Effective mass along ∇x from the ground state's density, in a body-centred cubic lattice with space group I2₁3

In the infinite continuum, H = −∇² + (∇²√ρ)/√ρ has ground state √ρ, where

ρ = 1 − 0.15 C₁
C₁ = sin(3x + z) − sin(3x − z) + cyclic

For small k along ∇x the lowest band is φ|k|². Bound φ = m/m*, which is also a mean-field condensate's superfluid fraction at this density. “+ cyclic” adds the two images, under x → y → z → x, of all the terms before it in its sum.

Bounds and percentage ranges are rounded outwards (lower limits down, upper ones up). Percentages come from the printed numbers.

For periodic u, the state √ρ exp(iκ(x + u)) has energy κ²J, where J = ⟨ρ|∇(x + u)|²⟩ is a mean over the cell. The best u is exact to order κ², so φ = min J. Subdividing the cell proves 0.2 ≤ ρ ≤ 1.8, so φ ≥ 0.2. By Cauchy–Schwarz, any conserved current also gives a lower bound. A uniform one gives φ ≥ 1/⟨1/ρ⟩ ≥ 0.91, and straight streamlines (Leggett) the mean of each line's harmonic mean, φ ≥ 0.94. At fixed x, ρ averages to 1, so no u(x) improves on φ ≤ 1.

Any u has a residual r = ∇·ρ∇(x + u), and correcting it would lower J by exactly ⟨r (−∇·ρ∇)⁻¹ r⟩. Replacing ρ there by its extremes puts the minimum between J − R/0.2 and J − R/1.8, where R = ⟨r (−∇²)⁻¹ r⟩. These twelve waves are needed, with −∇²f = tf:

wave | t | mean square
f₁ = sin 3x sin z | 10 | 1/4
f₂ = cos x cos 3y | 10 | 1/4
f₃ = sin 2x | 4 | 1/2
f₄ = sin 3x sin y sin 2z | 14 | 1/8
f₅ = cos 2x cos 3y sin z | 14 | 1/8
f₆ = cos x sin 2y cos 3z | 14 | 1/8
f₇ = cos 4x cos 3y sin z | 26 | 1/8
f₈ = sin 3x sin y sin 4z | 26 | 1/8
f₉ = cos x sin 4y cos 3z | 26 | 1/8
f₁₀ = sin 6x | 36 | 1/2
f₁₁ = sin 6x cos 2z | 40 | 1/4
f₁₂ = sin 2x cos 6y | 40 | 1/4

∇x·∇C₁ = −6 f₁ + 2 f₂. So u = 0 has r = 0.9 f₁ − 0.3 f₂ and R = 0.9²×(1/4)/10 + 0.3²×(1/4)/10 ≈ 0.02250, giving 0.887 ≤ φ ≤ 0.988, which gains nothing from below. Next vary u in f₁ and f₂.

−∇·(C₁∇f₁) = −7 f₄ + 7 f₅ − 13 f₇ + 13 f₈ + 9 f₁₀ − 10 f₁₁
−∇·(C₁∇f₂) = f₃ + 7 f₅ − 7 f₆ + 13 f₇ + 13 f₉ + 10 f₁₂

With coefficients c₁ and c₂, J = 1 − 0.45 c₁ + 0.15 c₂ + 2.5 c₁² + 2.5 c₂². Near its minimum, u = 0.09 f₁ − 0.03 f₂ has J ≈ 0.97750 and
r = −0.0045 f₃ − 0.0945 f₄ + 0.063 f₅ + 0.0315 f₆ − 0.234 f₇ + 0.1755 f₈ − 0.0585 f₉ + 0.1215 f₁₀ − 0.135 f₁₁ − 0.045 f₁₂.
Then R ≈ 0.000886 (its largest parts being 30% from f₇, 23% from f₁₀ and 17% from f₈), so 0.9730 ≤ φ ≤ 0.9771. The best u has the symmetry of ∇x·∇ρ, and all such waves up to a cutoff give:

symmetrized waves in u | J ≤ | φ ≥ | φ ≤ | width/(1 − φ) | time
19 with t ≤ 10 | 0.9775 | 0.9730 | 0.9771 | 17% | 1 ms
43 with t ≤ 18 | 0.9774 | 0.9735 | 0.9770 | 15% | 2 ms
106 with t ≤ 34 | 0.9770 | 0.9750 | 0.9768 | 7.7% | 3 ms
238 with t ≤ 58 | 0.97651 | 0.97637 | 0.97650 | 0.55% | 7 ms
368 with t ≤ 78 | 0.976486 | 0.976432 | 0.976480 | 0.20% | 13 ms

So 1.024086 ≤ m*/m ≤ 1.024137. The table's percentages take 1 − φ as 0.02352. Second order in ρ − 1 gives 1 − 0.02250, which is provably too high, by 4.3% to 4.6% of 1 − φ.

Changing the modulation gives:

ρ | second order | certified φ
1 − 0.075 C₁ | 0.9944 | [0.9943, 0.9944]